Which empty orbitals to use in a restricted T2′ condition

Example 1: bromomethane with its C–Br bond stretched to 3.65 Å, in 6-31G

Bromomethane (CH₃Br, SMILES CBr), with its C–Br bond stretched from 1.94 to 3.65 Å. Its nuclei are fixed at these points, in Å:
C 0 2.88 0
Br 0 −0.77 0
H3 −0.516 3.217 −0.893
H4 −0.516 3.217 0.893
H5 1.032 3.217 0
We keep 14 electrons in 27 localized RHF/6-31G orbitals, and freeze 30 core electrons. Filled in Hartree–Fock: 1 = σ(C–Br), 2 = σ(C–H3), 3 = σ(C–H4), 4 = σ(C–H5), 5 = s(Br), 6 = px(Br), 7 = pz(Br). Empty: 8 = σ*(C–Br), 9 = σ*(C–H3), 10 = σ*(C–H4), 11 = σ*(C–H5). Outer (empty, and beyond the valence shells): 12–15 = s, px, py, pz on C; 16–24 = s, px, py, pz, dxy, dyz, dz², dxz, dx²−y² on Br; 25 = s on H3; 26 = s on H4; 27 = s on H5.

H is the Hamiltonian in these orbitals, defined by its integrals rounded to doubles, and E₀ is its lowest singlet energy, in this finite basis and not the continuum. Energies are in millihartree, measured from the Hartree–Fock energy, rounded to −2611.48111 hartree. Hartree–Fock means the solution that our iterations reach, which need not be the lowest. Bounds are proved, rounding errors included, and other numbers are only computed. The bounds are rounded outwards, and the windows between them come from the printed numbers. A solve can stop short of its optimum, usually by under 0.1 millihartree, so two solves of the same program can differ slightly.

A lower bound L comes from a semidefinite program that writes H − L as a sum of squares, plus terms that vanish at this electron number and spin. The P, Q and G conditions supply the squares O†O in which O is a sum of terms a_p a_q (P), of terms a†_p a†_q (Q), or of terms a†_p a_q and a constant (G). The T2′ condition supplies (C + u)†(C + u) + (C + v)(C + v)†, whose three-body parts cancel. Here C is a sum of cubic terms a†_p a_q a_r, and u and v are sums of single annihilators. We use the doublet part of T2′, in which C has spin ½ and is a sum of terms E_pq a_r, where E_pq = a†_p↑ a_q↑ + a†_p↓ a_q↓. The dual program minimizes the energy over one- and two-electron density matrices that give the vanishing terms a zero mean and no allowed square a negative one. No real state need have these relaxed density matrices. A square's mean is a quadratic form in its coefficients, so each condition says that this form's matrix has no negative eigenvalue. To write it, we normal-order the terms with respect to Hartree–Fock, and count distinct products of spin-orbital operators as orthonormal.

An upper bound comes from a trial state, for which we try two or more choices of orbitals and starting point, suggested by a rough solve with T2′, and keep the most promising. Apart from the bound, we compute the state's second-order perturbation correction, from a random sample of its terms if there are too many to sum.

A selected-CI trial state of about 1 million determinants in natural orbitals gives E₀ ≤ −222.8, and second-order perturbation theory would lower its energy by 0.33. P, Q and G give E₀ ≥ −262.3, so the window between the bounds is 39.5 wide.

The whole T2′ matrix has rows for 27³ = 19683 index triples pqr. To keep it small, we allow only the triples with all three indices among the 7 occupied orbitals and k of the 20 empty ones, with any u and v. Rotating the empty orbitals among themselves changes neither E₀ nor the bound from P, Q and G, but it does change this restricted bound. So we compare several ways to choose and order them. For each we list the first few by their main components, with their Fock energies and their occupations in the trial state, which has 0.813 electrons in all the empty orbitals. Then for each k we give the share of those electrons that the k orbitals hold, from their unrounded occupations, and the lowest and fifth-lowest eigenvalues of the restricted matrix at the relaxed density matrices of P, Q and G. These are in thousandths. A negative eigenvalue is a violation, and any above −0.05 is shown as 0.

Canonical orbitals diagonalize the spin-averaged Fock matrix, lowest first.
number | main components | Fock energy | occupation
1 | 0.97 σ*(C–Br) | −97 | 0.662
2 | 0.47 σ*(C–H5) + 0.47 σ*(C–H4) + 0.47 σ*(C–H3) | 179 | 0.016
3 | 0.67 σ*(C–H5) − 0.42 outer s(H5) − 0.33 σ*(C–H3) | 234 | 0.019
4 | 0.58 σ*(C–H4) − 0.58 σ*(C–H3) − 0.37 outer s(H4) | 234 | 0.019
5 | 0.97 outer s(Br) | 441 | 0.009
6 | 0.95 outer pz(Br) + 0.28 outer pz(C) | 535 | 0.011
Restricted to the first k of these:
k | triples | share of the electrons | lowest eigenvalue | fifth | E₀ ≥ | gain
4 | 1331 | 88% | −13.0 | −5.9 | −258.7 | 3.6
6 | 2197 | 90% | −14.4 | −6.2 | −257.4 | 4.9
10 | 4913 | 95% | −17.1 | −8.3 | −250.8 | 11.5
13 | 8000 | 98% | −23.9 | −12.0 | −241.3 | 21.0
16 | 12167 | 100% | −30.7 | −16.6 | −228.6 | 33.7

Localized orbitals are those listed above, valence before outer, and then by falling occupation in the trial state.
number | main components | Fock energy | occupation
1 | σ*(C–Br) | −59 | 0.646
2 | σ*(C–H5) | 497 | 0.031
3 | σ*(C–H3) | 498 | 0.031
4 | σ*(C–H4) | 498 | 0.031
5 | outer py(Br) | 584 | 0.011
6 | outer py(C) | 716 | 0.011
Restricted to the first k of these:
k | triples | share of the electrons | lowest eigenvalue | fifth | E₀ ≥ | gain
4 | 1331 | 91% | −23.2 | −11.9 | −251.1 | 11.2
6 | 2197 | 94% | −25.2 | −12.7 | −248.7 | 13.6
10 | 4913 | 98% | −27.1 | −13.6 | −241.8 | 20.5
13 | 8000 | 99% | −28.8 | −15.6 | −235.3 | 27.0
16 | 12167 | 100% | −30.7 | −16.6 | −228.7 | 33.6

MP2 natural orbitals diagonalize the density matrix of MP2's double excitations, most occupied first.
number | main components | Fock energy | occupation
1 | 0.98 σ*(C–Br) | −80 | 0.662
2 | 0.76 σ*(C–H5) − 0.38 σ*(C–H3) − 0.38 σ*(C–H4) | 538 | 0.027
3 | 0.66 σ*(C–H4) − 0.66 σ*(C–H3) − 0.34 outer pz(C) | 538 | 0.027
4 | 0.55 σ*(C–H3) + 0.55 σ*(C–H4) + 0.55 σ*(C–H5) | 581 | 0.023
5 | 0.99 outer pz(Br) | 541 | 0.011
6 | 0.99 outer px(Br) | 541 | 0.011
Restricted to the first k of these:
k | triples | share of the electrons | lowest eigenvalue | fifth | E₀ ≥ | gain
4 | 1331 | 91% | −17.9 | −9.5 | −253.3 | 9.0
6 | 2197 | 93% | −18.5 | −9.6 | −252.6 | 9.7
10 | 4913 | 98% | −26.2 | −13.8 | −241.1 | 21.2
13 | 8000 | 99% | −29.6 | −15.9 | −232.6 | 29.7
16 | 12167 | 100% | −30.7 | −16.6 | −228.6 | 33.7

Excess orbitals diagonalize the relaxed density matrix of P, Q and G minus the trial state's, largest first.
number | main components | Fock energy | occupation
1 | 0.96 σ*(C–Br) | −58 | 0.641
2 | 0.56 σ*(C–H5) + 0.55 σ*(C–H3) + 0.55 σ*(C–H4) | 469 | 0.028
3 | 0.79 σ*(C–H5) − 0.44 σ*(C–H3) − 0.36 σ*(C–H4) | 424 | 0.024
4 | 0.71 σ*(C–H4) − 0.67 σ*(C–H3) | 424 | 0.024
5 | 0.98 outer s(Br) | 445 | 0.008
6 | 0.84 outer pz(Br) + 0.36 outer px(Br) + 0.30 outer pz(C) | 534 | 0.011
Restricted to the first k of these:
k | triples | share of the electrons | lowest eigenvalue | fifth | E₀ ≥ | gain
4 | 1331 | 88% | −22.5 | −11.6 | −251.9 | 10.4
6 | 2197 | 91% | −24.1 | −12.1 | −250.1 | 12.2
10 | 4913 | 96% | −26.6 | −14.0 | −242.0 | 20.3
13 | 8000 | 98% | −29.2 | −15.7 | −235.1 | 27.2
16 | 12167 | 99% | −29.7 | −15.8 | −231.8 | 30.5

All triples give E₀ ≥ −225.2, a window of 2.4, which is a gain of 37.1. As shares of that gain:
k | share of the triples | best orbitals | worst
4 | 6.8% | localized, 30% | canonical, 9.7%
6 | 11% | localized, 37% | canonical, 13%
10 | 25% | MP2 natural, 57% | canonical, 31%
13 | 41% | MP2 natural, 80% | canonical, 57%
16 | 62% | canonical and MP2 natural, 91% | excess, 82%

Example 2: vinylborane with the three bonds at C1 each 40° out of plane, in 6-31G

The definitions and methods carry over from above, with every symbol now referring to this example.

Vinylborane (C₂H₅B, SMILES C=CB, with its heavy atoms numbered from the left), with the three bonds at C1 each 40° out of plane. Its nuclei are fixed at these points, in Å:
C1 −0.718 −0.124 −1.02
C2 0.029 0.438 −0.067
B 0.491 −0.305 1.204
H4 0.007 −0.92 −0.955
H5 0.028 0.269 −1.696
H6 0.315 1.474 −0.219
H7 0.183 −1.422 1.367
H8 1.146 0.243 2.004
We keep 16 electrons in 34 localized RHF/6-31G orbitals, and freeze 6 core electrons. Filled in Hartree–Fock: 1 = σ(C1–C2), 2 = σ′(C1–C2), 3 = σ(C1–H4), 4 = σ(C1–H5), 5 = σ(C2–B), 6 = σ(C2–H6), 7 = σ(B–H7), 8 = σ(B–H8). Empty: 9 = σ*(C1–C2), 10 = π*(C1–C2), 11 = σ*(C1–H4), 12 = σ*(C1–H5), 13 = σ*(C2–B), 14 = σ*(C2–H6), 15 = p(B), 16 = σ*(B–H7), 17 = σ*(B–H8). Outer (empty, and beyond the valence shells): 18–21 = s, px, py, pz on C1; 22–25 = s, px, py, pz on C2; 26–29 = s, px, py, pz on B; 30 = s on H4; 31 = s on H5; 32 = s on H6; 33 = s on H7; 34 = s on H8.

Energies are in millihartree, measured from the Hartree–Fock energy, rounded to −103.05565 hartree.

A selected-CI trial state of about 1 million determinants in localized orbitals gives E₀ ≤ −281.8, and second-order perturbation theory would lower its energy by 5.8. P, Q and G give E₀ ≥ −382.0, so the window between the bounds is 100.2 wide.

The whole T2′ matrix has rows for 34³ = 39304 index triples pqr. To keep it small, we allow only the triples with all three indices among the 8 occupied orbitals and k of the 26 empty ones, with any u and v. Rotating the empty orbitals among themselves changes neither E₀ nor the bound from P, Q and G, but it does change this restricted bound. So we compare several ways to choose and order them. For each we list the first few by their main components, with their Fock energies and their occupations in the trial state, which has 0.348 electrons in all the empty orbitals.

Canonical orbitals diagonalize the spin-averaged Fock matrix, lowest first.
number | main components | Fock energy | occupation
1 | 0.74 p(B) − 0.60 π*(C1–C2) | 26 | 0.094
2 | 0.65 π*(C1–C2) + 0.58 p(B) − 0.27 σ*(C1–H4) | 177 | 0.042
3 | 0.52 σ*(C1–H5) + 0.48 σ*(C2–H6) − 0.35 outer s(H5) | 242 | 0.015
4 | 0.58 σ*(C1–H4) − 0.45 σ*(C2–H6) − 0.43 outer s(H4) | 285 | 0.015
5 | 0.46 σ*(B–H7) − 0.40 σ*(C1–H5) + 0.32 σ*(C2–B) | 309 | 0.013
6 | 0.51 σ*(B–H7) + 0.39 σ*(C1–H5) − 0.33 outer s(H7) | 327 | 0.015
7 | 0.61 σ*(B–H8) − 0.42 outer s(H8) − 0.29 σ*(C2–B) | 357 | 0.014
8 | 0.41 outer pz(B) + 0.36 σ*(C2–B) − 0.32 σ*(C1–H4) | 383 | 0.011
Restricted to the first k of these:
k | triples | share of the electrons | lowest eigenvalue | fifth | E₀ ≥ | gain
5 | 2197 | 52% | −14.8 | −9.4 | −377.0 | 5.0
8 | 4096 | 63% | −19.2 | −13.7 | −369.5 | 12.5
13 | 9261 | 73% | −25.1 | −18.7 | −357.6 | 24.4
16 | 13824 | 80% | −30.2 | −23.1 | −344.3 | 37.7
21 | 24389 | 92% | −41.6 | −29.4 | −320.8 | 61.2

Localized orbitals are those listed above, valence before outer, and then by falling occupation in the trial state.
number | main components | Fock energy | occupation
1 | π*(C1–C2) | 261 | 0.112
2 | σ*(C1–C2) | 772 | 0.030
3 | σ*(C1–H5) | 601 | 0.028
4 | σ*(C1–H4) | 611 | 0.027
5 | p(B) | 135 | 0.023
6 | σ*(C2–H6) | 645 | 0.023
7 | σ*(C2–B) | 638 | 0.020
8 | σ*(B–H7) | 681 | 0.017
Restricted to the first k of these:
k | triples | share of the electrons | lowest eigenvalue | fifth | E₀ ≥ | gain
5 | 2197 | 63% | −22.6 | −18.4 | −366.9 | 15.1
8 | 4096 | 80% | −32.5 | −23.7 | −349.1 | 32.9
13 | 9261 | 90% | −38.4 | −29.5 | −331.1 | 50.9
16 | 13824 | 93% | −40.9 | −30.8 | −321.8 | 60.2
21 | 24389 | 97% | −43.1 | −32.1 | −310.8 | 71.2

Exchange orbitals diagonalize the exchange operator of the occupied orbitals that aren't frozen, largest first.
number | main components | Fock energy | occupation
1 | 0.90 π*(C1–C2) | 390 | 0.104
2 | 0.94 σ*(C1–C2) | 761 | 0.040
3 | 0.56 σ*(C1–H5) − 0.55 σ*(C1–H4) + 0.49 σ*(C2–H6) | 795 | 0.026
4 | 0.76 σ*(C2–H6) − 0.38 σ*(C1–H5) + 0.37 σ*(C1–H4) | 862 | 0.024
5 | 0.92 σ*(C2–B) | 769 | 0.021
6 | 0.63 σ*(C1–H5) + 0.59 σ*(C1–H4) + 0.32 π*(C1–C2) | 881 | 0.023
7 | 0.71 σ*(B–H8) + 0.59 σ*(B–H7) | 927 | 0.015
8 | 0.69 σ*(B–H7) − 0.59 σ*(B–H8) | 995 | 0.015
Restricted to the first k of these:
k | triples | share of the electrons | lowest eigenvalue | fifth | E₀ ≥ | gain
5 | 2197 | 62% | −18.0 | −14.2 | −368.1 | 13.9
8 | 4096 | 77% | −23.2 | −19.1 | −354.6 | 27.4
13 | 9261 | 87% | −32.3 | −24.5 | −331.8 | 50.2
16 | 13824 | 92% | −35.9 | −28.5 | −318.9 | 63.1
21 | 24389 | 98% | −42.7 | −31.4 | −303.1 | 78.9

MP2 natural orbitals diagonalize the density matrix of MP2's double excitations, most occupied first.
number | main components | Fock energy | occupation
1 | 0.93 π*(C1–C2) − 0.25 p(B) | 147 | 0.131
2 | 0.85 σ*(C1–C2) − 0.38 σ*(C1–H4) − 0.29 σ*(C1–H5) | 726 | 0.028
3 | 0.67 σ*(C1–H5) − 0.65 σ*(C1–H4) | 571 | 0.031
4 | 0.69 σ*(C2–H6) − 0.64 σ*(C2–B) | 657 | 0.022
5 | 0.71 σ*(C2–B) + 0.60 σ*(C2–H6) | 634 | 0.021
6 | 0.56 σ*(C1–H4) + 0.56 σ*(C1–H5) + 0.42 σ*(C1–C2) | 698 | 0.019
7 | 0.76 σ*(B–H7) − 0.47 σ*(B–H8) | 631 | 0.016
8 | 0.82 σ*(B–H8) + 0.46 σ*(B–H7) | 634 | 0.017
Restricted to the first k of these:
k | triples | share of the electrons | lowest eigenvalue | fifth | E₀ ≥ | gain
5 | 2197 | 67% | −21.0 | −15.9 | −367.7 | 14.3
8 | 4096 | 82% | −26.4 | −20.1 | −351.9 | 30.1
13 | 9261 | 93% | −39.9 | −29.6 | −326.4 | 55.6
16 | 13824 | 96% | −42.3 | −31.5 | −315.5 | 66.5
21 | 24389 | 99% | −45.4 | −32.8 | −300.7 | 81.3

Excess orbitals diagonalize the relaxed density matrix of P, Q and G minus the trial state's, largest first.
number | main components | Fock energy | occupation
1 | 0.73 p(B) − 0.63 π*(C1–C2) | 49 | 0.101
2 | 0.56 π*(C1–C2) − 0.56 σ*(C1–H4) + 0.55 p(B) | 289 | 0.040
3 | 0.66 σ*(C1–H5) + 0.60 σ*(C2–H6) + 0.28 σ*(C2–B) | 425 | 0.023
4 | 0.59 σ*(C2–B) + 0.51 σ*(C1–H4) − 0.35 σ*(C1–C2) | 455 | 0.026
5 | 0.56 σ*(C1–H5) − 0.44 σ*(C1–C2) − 0.43 σ*(C2–H6) | 510 | 0.025
6 | 0.53 σ*(C2–B) − 0.53 σ*(C1–H4) − 0.37 σ*(B–H8) | 546 | 0.022
7 | 0.49 σ*(C1–C2) − 0.49 σ*(C2–H6) − 0.41 σ*(B–H7) | 578 | 0.020
8 | 0.61 σ*(B–H7) + 0.52 σ*(B–H8) + 0.32 σ*(C2–B) | 513 | 0.016
Restricted to the first k of these:
k | triples | share of the electrons | lowest eigenvalue | fifth | E₀ ≥ | gain
5 | 2197 | 62% | −21.6 | −16.1 | −369.9 | 12.1
8 | 4096 | 79% | −32.3 | −24.6 | −352.2 | 29.8
13 | 9261 | 91% | −40.9 | −30.2 | −330.1 | 51.9
16 | 13824 | 95% | −43.0 | −31.5 | −319.4 | 62.6
21 | 24389 | 97% | −45.6 | −32.7 | −305.5 | 76.5

All triples give E₀ ≥ −291.7, a window of 9.9, which is a gain of 90.3. As shares of that gain:
k | share of the triples | best orbitals | worst
5 | 5.6% | localized, 17% | canonical, 5.5%
8 | 10% | localized, 36% | canonical, 14%
13 | 24% | MP2 natural, 62% | canonical, 27%
16 | 35% | MP2 natural, 74% | canonical, 42%
21 | 62% | MP2 natural, 90% | canonical, 68%

Example 3: the cation C₂HS⁺ (SMILES [C+]1=CS1) with its C1–S bond stretched to 2.10 Å, in 6-31G

The definitions and methods carry over from above, with every symbol now referring to this example.

The cation C₂HS⁺ (SMILES [C+]1=CS1, with its heavy atoms numbered from the left), with its C1–S bond stretched from 1.73 to 2.10 Å. Its nuclei are fixed at these points, in Å:
C1 1.016 0.949 0
C2 −0.366 0.887 0
S −0.167 −0.785 0
H −1.225 1.547 0
We keep 14 electrons in 26 localized RHF/6-31G orbitals, and freeze 14 core electrons. Filled in Hartree–Fock: 1 = sp(C1), 2 = σ(C1–C2), 3 = πz(C1–C2–S), 4 = p(C1) − p(S), 5 = σ(C2–S), 6 = σ(C2–H), 7 = s(S). Empty: 8 = pz(C1), 9 = σ*(C1–C2), 10 = σ*(C1–S), 11 = πz*(C2–S), 12 = σ*(C2–S), 13 = σ*(C2–H). Outer (empty, and beyond the valence shells): 14–17 = s, px, py, pz on C1; 18–21 = s, px, py, pz on C2; 22–25 = s, px, py, pz on S; 26 = s on H.

Energies are in millihartree, measured from the Hartree–Fock energy, rounded to −473.26141 hartree.

A selected-CI trial state of about 1 million determinants in localized orbitals gives E₀ ≤ −261.0, and second-order perturbation theory would lower its energy by 2.5. P, Q and G give E₀ ≥ −369.0, so the window between the bounds is 108.0 wide.

The whole T2′ matrix has rows for 26³ = 17576 index triples pqr. To keep it small, we allow only the triples with at least two indices among the 7 occupied orbitals and k of the 19 empty ones, with any u and v. Rotating the empty orbitals among themselves changes neither E₀ nor the bound from P, Q and G, but it does change this restricted bound. So we compare several ways to choose and order them. For each we list the first few by their main components, with their Fock energies and their occupations in the trial state, which has 0.414 electrons in all the empty orbitals.

Canonical orbitals diagonalize the spin-averaged Fock matrix, lowest first.
number | main components | Fock energy | occupation
1 | 0.84 πz*(C2–S) + 0.54 pz(C1) | −313 | 0.118
2 | 0.96 σ*(C1–S) | −172 | 0.094
3 | 0.82 pz(C1) − 0.52 πz*(C2–S) | −128 | 0.050
4 | 0.86 σ*(C2–S) − 0.31 outer py(S) + 0.29 σ*(C2–H) | −42 | 0.031
5 | 0.71 σ*(C2–H) − 0.46 outer s(H) − 0.28 σ*(C1–C2) | 55 | 0.016
6 | 0.60 σ*(C1–C2) + 0.51 outer s(S) − 0.36 outer px(C2) | 154 | 0.013
Restricted to the first k of these:
k | triples | share of the electrons | lowest eigenvalue | fifth | E₀ ≥ | gain
1 | 3968 | 29% | −54.9 | −34.9 | −312.9 | 56.1
4 | 6776 | 71% | −71.9 | −53.1 | −288.5 | 80.5
6 | 8788 | 78% | −73.4 | −55.9 | −280.9 | 88.1
9 | 11776 | 83% | −75.7 | −57.7 | −275.8 | 93.2
10 | 12716 | 86% | −76.0 | −58.1 | −274.1 | 94.9

Exchange orbitals diagonalize the exchange operator of the occupied orbitals that aren't frozen, largest first.
number | main components | Fock energy | occupation
1 | 0.90 σ*(C2–S) | 171 | 0.042
2 | 0.93 πz*(C2–S) | −194 | 0.113
3 | 0.88 σ*(C1–C2) − 0.42 σ*(C1–S) | 317 | 0.051
4 | 0.78 σ*(C1–S) + 0.33 σ*(C1–C2) − 0.32 σ*(C2–H) | 61 | 0.072
5 | 0.94 pz(C1) − 0.26 πz*(C2–S) | −28 | 0.058
6 | 0.87 σ*(C2–H) + 0.33 σ*(C1–S) + 0.27 outer s(H) | 609 | 0.022
Restricted to the first k of these:
k | triples | share of the electrons | lowest eigenvalue | fifth | E₀ ≥ | gain
1 | 3968 | 10% | −50.8 | −31.0 | −317.1 | 51.9
4 | 6776 | 67% | −67.3 | −48.5 | −288.2 | 80.8
6 | 8788 | 86% | −73.8 | −57.2 | −278.4 | 90.6
9 | 11776 | 91% | −76.1 | −58.4 | −273.0 | 96.0
10 | 12716 | 92% | −76.9 | −58.6 | −272.1 | 96.9

MP2 natural orbitals diagonalize the density matrix of MP2's double excitations, most occupied first.
number | main components | Fock energy | occupation
1 | 0.91 πz*(C2–S) + 0.40 pz(C1) | −275 | 0.121
2 | 0.94 σ*(C1–S) | −109 | 0.101
3 | 0.96 σ*(C2–S) | 90 | 0.041
4 | 0.91 pz(C1) − 0.40 πz*(C2–S) | −68 | 0.055
5 | 0.94 σ*(C1–C2) | 412 | 0.028
6 | 0.93 σ*(C2–H) | 427 | 0.019
Restricted to the first k of these:
k | triples | share of the electrons | lowest eigenvalue | fifth | E₀ ≥ | gain
1 | 3968 | 29% | −55.1 | −34.7 | −312.5 | 56.5
4 | 6776 | 77% | −73.2 | −55.5 | −286.7 | 82.3
6 | 8788 | 88% | −74.2 | −57.3 | −278.4 | 90.6
9 | 11776 | 94% | −76.6 | −59.1 | −272.1 | 96.9
10 | 12716 | 95% | −77.1 | −59.5 | −271.3 | 97.7

Relaxed natural orbitals diagonalize the relaxed density matrix of P, Q and G, most occupied first.
number | main components | Fock energy | occupation
1 | 0.84 πz*(C2–S) + 0.54 pz(C1) | −300 | 0.122
2 | 0.98 σ*(C1–S) | −137 | 0.102
3 | 0.84 pz(C1) − 0.54 πz*(C2–S) | −85 | 0.054
4 | 0.97 σ*(C2–S) | 66 | 0.041
5 | 0.87 σ*(C1–C2) − 0.46 σ*(C2–H) | 306 | 0.028
6 | 0.85 σ*(C2–H) + 0.44 σ*(C1–C2) | 417 | 0.019
Restricted to the first k of these:
k | triples | share of the electrons | lowest eigenvalue | fifth | E₀ ≥ | gain
1 | 3968 | 30% | −54.9 | −35.0 | −312.6 | 56.4
4 | 6776 | 77% | −73.2 | −55.3 | −286.7 | 82.3
6 | 8788 | 89% | −74.2 | −57.4 | −278.2 | 90.8
9 | 11776 | 94% | −77.0 | −58.9 | −272.7 | 96.3
10 | 12716 | 95% | −77.3 | −59.4 | −271.3 | 97.7

All triples give E₀ ≥ −268.7, a window of 7.7, which is a gain of 100.3. As shares of that gain:
k | share of the triples | best orbitals | worst
1 | 23% | MP2 natural, 56% | exchange, 52%
4 | 39% | MP2 natural and relaxed natural, 82% | canonical, 80%
6 | 50% | relaxed natural, 91% | canonical, 88%
9 | 67% | MP2 natural, 97% | canonical, 93%
10 | 72% | MP2 natural and relaxed natural, 97% | canonical, 95%

Example 4: methyl hypochlorite with its C–O bond stretched to 3.40 Å, in 6-31G

The definitions and methods carry over from above, with every symbol now referring to this example.

Methyl hypochlorite (CH₃ClO, SMILES COCl), with its C–O bond stretched from 1.40 to 3.40 Å. Its nuclei are fixed at these points, in Å:
C 1.236 −2.637 0
O −0.979 −0.057 0
Cl −0.23 1.475 0
H4 1.866 −2.637 −0.895
H5 0.603 −3.526 0
H6 1.866 −2.637 0.895
We keep 20 electrons in 30 localized RHF/6-31G orbitals, and freeze 14 core electrons. Filled in Hartree–Fock: 1 = σ(C–O), 2 = σ(C–H4), 3 = σ(C–H5), 4 = σ(C–H6), 5 = s(O), 6 = pz(O), 7 = σ(O–Cl), 8 = s(Cl), 9 = pz(Cl), 10 = p(Cl). Empty: 11 = σ*(C–O), 12 = σ*(C–H4), 13 = σ*(C–H5), 14 = σ*(C–H6), 15 = σ*(O–Cl). Outer (empty, and beyond the valence shells): 16–19 = s, px, py, pz on C; 20–23 = s, px, py, pz on O; 24–27 = s, px, py, pz on Cl; 28 = s on H4; 29 = s on H5; 30 = s on H6.

Energies are in millihartree, measured from the Hartree–Fock energy, rounded to −573.55387 hartree.

A selected-CI trial state of about 1 million determinants in natural orbitals gives E₀ ≤ −421.8, and second-order perturbation theory would lower its energy by 3.1. P, Q and G give E₀ ≥ −506.0, so the window between the bounds is 84.2 wide.

The whole T2′ matrix has rows for 30³ = 27000 index triples pqr. To keep it small, we allow only the triples with all three indices among the 10 occupied orbitals and k of the 20 empty ones, with any u and v. Rotating the empty orbitals among themselves changes neither E₀ nor the bound from P, Q and G, but it does change this restricted bound. So we compare several ways to choose and order them. For each we list the first few by their main components, with their Fock energies and their occupations in the trial state, which has 1.156 electrons in all the empty orbitals.

Canonical orbitals diagonalize the spin-averaged Fock matrix, lowest first.
number | main components | Fock energy | occupation
1 | 0.97 σ*(C–O) | −109 | 0.869
2 | 0.47 σ*(C–H6) + 0.47 σ*(C–H4) + 0.45 σ*(C–H5) | 170 | 0.017
3 | 0.93 σ*(O–Cl) | 218 | 0.081
4 | 0.58 σ*(C–H6) − 0.58 σ*(C–H4) − 0.36 outer s(H6) | 223 | 0.021
5 | 0.66 σ*(C–H5) − 0.40 outer s(H5) − 0.33 σ*(C–H4) | 224 | 0.023
6 | 0.86 outer s(Cl) + 0.40 outer py(C) | 591 | 0.009
Restricted to the first k of these:
k | triples | share of the electrons | lowest eigenvalue | fifth | E₀ ≥ | gain
3 | 2197 | 84% | −27.8 | −10.6 | −502.8 | 3.2
6 | 4096 | 88% | −32.1 | −14.7 | −498.1 | 7.9
10 | 8000 | 92% | −41.1 | −19.5 | −489.4 | 16.6
13 | 12167 | 94% | −44.7 | −21.9 | −477.2 | 28.8
17 | 19683 | 97% | −47.5 | −24.0 | −457.0 | 49.0

MP2 natural orbitals diagonalize the density matrix of MP2's double excitations, most occupied first.
number | main components | Fock energy | occupation
1 | 0.97 σ*(C–O) | −76 | 0.863
2 | 0.98 σ*(O–Cl) | 347 | 0.100
3 | 0.98 outer pz(O) | 1224 | 0.018
4 | 0.66 σ*(C–H4) − 0.66 σ*(C–H6) + 0.33 outer pz(C) | 518 | 0.029
5 | 0.75 σ*(C–H5) − 0.39 σ*(C–H6) − 0.39 σ*(C–H4) | 521 | 0.028
6 | 0.70 outer px(O) + 0.41 outer px(Cl) − 0.36 outer py(O) | 976 | 0.023
Restricted to the first k of these:
k | triples | share of the electrons | lowest eigenvalue | fifth | E₀ ≥ | gain
3 | 2197 | 85% | −37.4 | −14.2 | −500.5 | 5.5
6 | 4096 | 92% | −42.6 | −15.7 | −494.6 | 11.4
10 | 8000 | 97% | −48.9 | −24.1 | −471.8 | 34.2
13 | 12167 | 98% | −51.6 | −25.2 | −455.5 | 50.5
17 | 19683 | 100% | −53.7 | −26.2 | −434.3 | 71.7

The trial state's natural orbitals diagonalize its density matrix, most occupied first.
number | main components | Fock energy | occupation
1 | 0.98 σ*(C–O) | −103 | 0.875
2 | 0.98 σ*(O–Cl) | 337 | 0.100
3 | 0.70 σ*(C–H4) − 0.66 σ*(C–H6) | 443 | 0.029
4 | 0.78 σ*(C–H5) − 0.44 σ*(C–H6) − 0.37 σ*(C–H4) | 446 | 0.029
5 | 0.58 σ*(C–H5) + 0.56 σ*(C–H6) + 0.55 σ*(C–H4) | 494 | 0.023
6 | 0.96 outer pz(O) + 0.28 outer pz(Cl) | 1199 | 0.018
Restricted to the first k of these:
k | triples | share of the electrons | lowest eigenvalue | fifth | E₀ ≥ | gain
3 | 2197 | 87% | −37.5 | −13.7 | −501.2 | 4.8
6 | 4096 | 93% | −42.0 | −20.4 | −490.0 | 16.0
10 | 8000 | 97% | −48.7 | −24.1 | −473.6 | 32.4
13 | 12167 | 98% | −50.7 | −24.9 | −460.0 | 46.0
17 | 19683 | 100% | −53.9 | −26.3 | −435.2 | 70.8

Excess orbitals diagonalize the relaxed density matrix of P, Q and G minus the trial state's, largest first.
number | main components | Fock energy | occupation
1 | 0.96 σ*(C–O) | −96 | 0.862
2 | 0.99 σ*(O–Cl) | 258 | 0.102
3 | 0.75 outer s(Cl) + 0.35 outer s(O) − 0.34 σ*(C–H6) | 626 | 0.013
4 | 0.51 outer s(Cl) + 0.50 σ*(C–H6) + 0.47 σ*(C–H4) | 547 | 0.020
5 | 0.75 σ*(C–H6) − 0.56 σ*(C–H4) − 0.29 σ*(C–H5) | 394 | 0.026
6 | 0.80 σ*(C–H5) − 0.55 σ*(C–H4) | 399 | 0.025
Restricted to the first k of these:
k | triples | share of the electrons | lowest eigenvalue | fifth | E₀ ≥ | gain
3 | 2197 | 85% | −35.4 | −12.8 | −501.4 | 4.6
6 | 4096 | 91% | −38.1 | −18.1 | −491.1 | 14.9
10 | 8000 | 95% | −47.3 | −23.2 | −475.1 | 30.9
13 | 12167 | 97% | −50.5 | −24.5 | −461.9 | 44.1
17 | 19683 | 100% | −53.9 | −26.3 | −436.2 | 69.8

All triples give E₀ ≥ −430.3, a window of 8.5, which is a gain of 75.7. As shares of that gain:
k | share of the triples | best orbitals | worst
3 | 8.1% | MP2 natural, 7.3% | canonical, 4.2%
6 | 15% | the trial state's natural, 21% | canonical, 10%
10 | 30% | MP2 natural, 45% | canonical, 22%
13 | 45% | MP2 natural, 67% | canonical, 38%
17 | 73% | MP2 natural, 95% | canonical, 65%